Barta's bound for the Heisenberg model on an 11-site fragment of the body-centred cubic lattice

For 11 spins 1/2, H = Σ Sᵢ·Sⱼ over 14 bonds: 1–5, 2–6, 3–7, 3–8, 4–8, 4–9, 5–7, 5–8, 6–8, 6–9, 7–10, 8–10, 8–11, 9–11. Bound the lowest energy E with total Sᶻ = 1/2, and the step from E to the lowest energy with Sᶻ = 3/2.

Bounds are rounded outwards (lower ones down, upper ones up) unless marked “about”. Errors and the step's range come from the printed bounds.

Rotating the sublattice {1,2,7,8,9} by π about z (Marshall) makes every exchange element −1/2, so E ≥ min Hψ/ψ for any ψ > 0 on the 462 configurations with 5 spins down. By Lieb–Mattis the ground state has spin (6 − 5)/2 = 1/2, so E is its energy. If a counts antiparallel bonds, ψ = 1 has Hψ/ψ = 3.5 − a. As a is at most 14 and averages 14×2×5×6/(11×10) = 84/11, −10.5 ≤ E ≤ −4.136.

Take ψ = tᵃ with t = 1.26. Exchanging an antiparallel bond's spins adds −½t^(the change in a) to the diagonal energy. The worst configuration at each a:
a | configurations | down spins of the worst | Hψ/ψ
14 | 1 | {1,2,7,8,9} | −3.5 − ½(2t⁻² + 4t⁻³ + 2t⁻⁴ + 4t⁻⁶ + 2t⁻⁷) ≥ −6.225
12 | 6 | {2,5,7,8,9} | −2.5 − ½(t² + 2t⁻¹ + t⁻² + 2t⁻³ + 5t⁻⁴ + t⁻⁵) ≥ −6.052
11 | 22 | {3,5,6,9,10} | −2 − ½(2t + 1 + t⁻¹ + 3t⁻² + 3t⁻³ + t⁻⁴) ≥ −6.050
10 | 23 | {5…9} | −1.5 − ½(2t² + 4t⁻¹ + 4t⁻²) ≥ −5.935
9 | 64 | {4…8} | −1 − ½(2t² + t + 4 + 2t⁻¹) ≥ −6.012
8 | 118 | {3,4,5,6,8} | −0.5 − ½(2t⁴ + 2t + 4) ≥ −6.281
7 | 124 | {3,4,6,8,10} | −½(t⁵ + t⁴ + 3t + 2) ≥ −5.739
6 | 72 | {3,4,8,10,11} | 0.5 − ½(2t⁵ + 4t) ≥ −5.196
5 | 24 | {1,2,5,6,7} | 1 − ½(t⁵ + t³ + t² + 2t) ≥ −3.642
4 | 6 | {1,2,3,5,7} | 1.5 − ½(t⁵ + t⁴ + t³ + t²) ≥ −3.143
3 | 2 | {1,3,5,7,10} | 2 − ½(t³ + 2t²) ≥ −0.588
So E ≥ −6.281. Raising t worsens the row a = 8, and lowering it a = 14. Numerically, those values of a hold 16% and 19% of the true state's weight.

For comparison, H is the sum of the stars of 1, 3 and 6 bonds around {1,2,7,8,9}, with the minima −(1 + 2)/4, −(3 + 2)/4 and −(6 + 2)/4, so E ≥ −2×0.75 − 2×1.25 − 2 = −6.

The eigenvector certifies −5.40584 ≤ E ≤ −5.40583. Barta's and Rayleigh's bounds, each optimized, with parameters counted after symmetry and errors relative to that upper end:
  tᵃ (1 parameter): −6.252 (16%) and −5.076 (6.1%)
  a factor per bond and site (9 parameters): −5.782 (7.0%) and −5.328 (1.4%)
  + pairs at distance 2 (16 parameters): −5.587 (3.4%) and −5.365 (0.76%)
  + all pairs (20 parameters): −5.572 (3.1%) and −5.392 (0.26%)
Rayleigh's best t is about 1.384, and at its unrounded value Barta's bound is about −7.7.

With 4 spins down, such functions give [−5.084, −4.847]. So by them alone the step lies between −5.084 + 5.392 = 0.308 and −4.847 + 5.572 = 0.725. That sector's eigenvector certifies [−4.86961, −4.86960], and the two eigenvectors narrow the difference to [0.53622, 0.53624].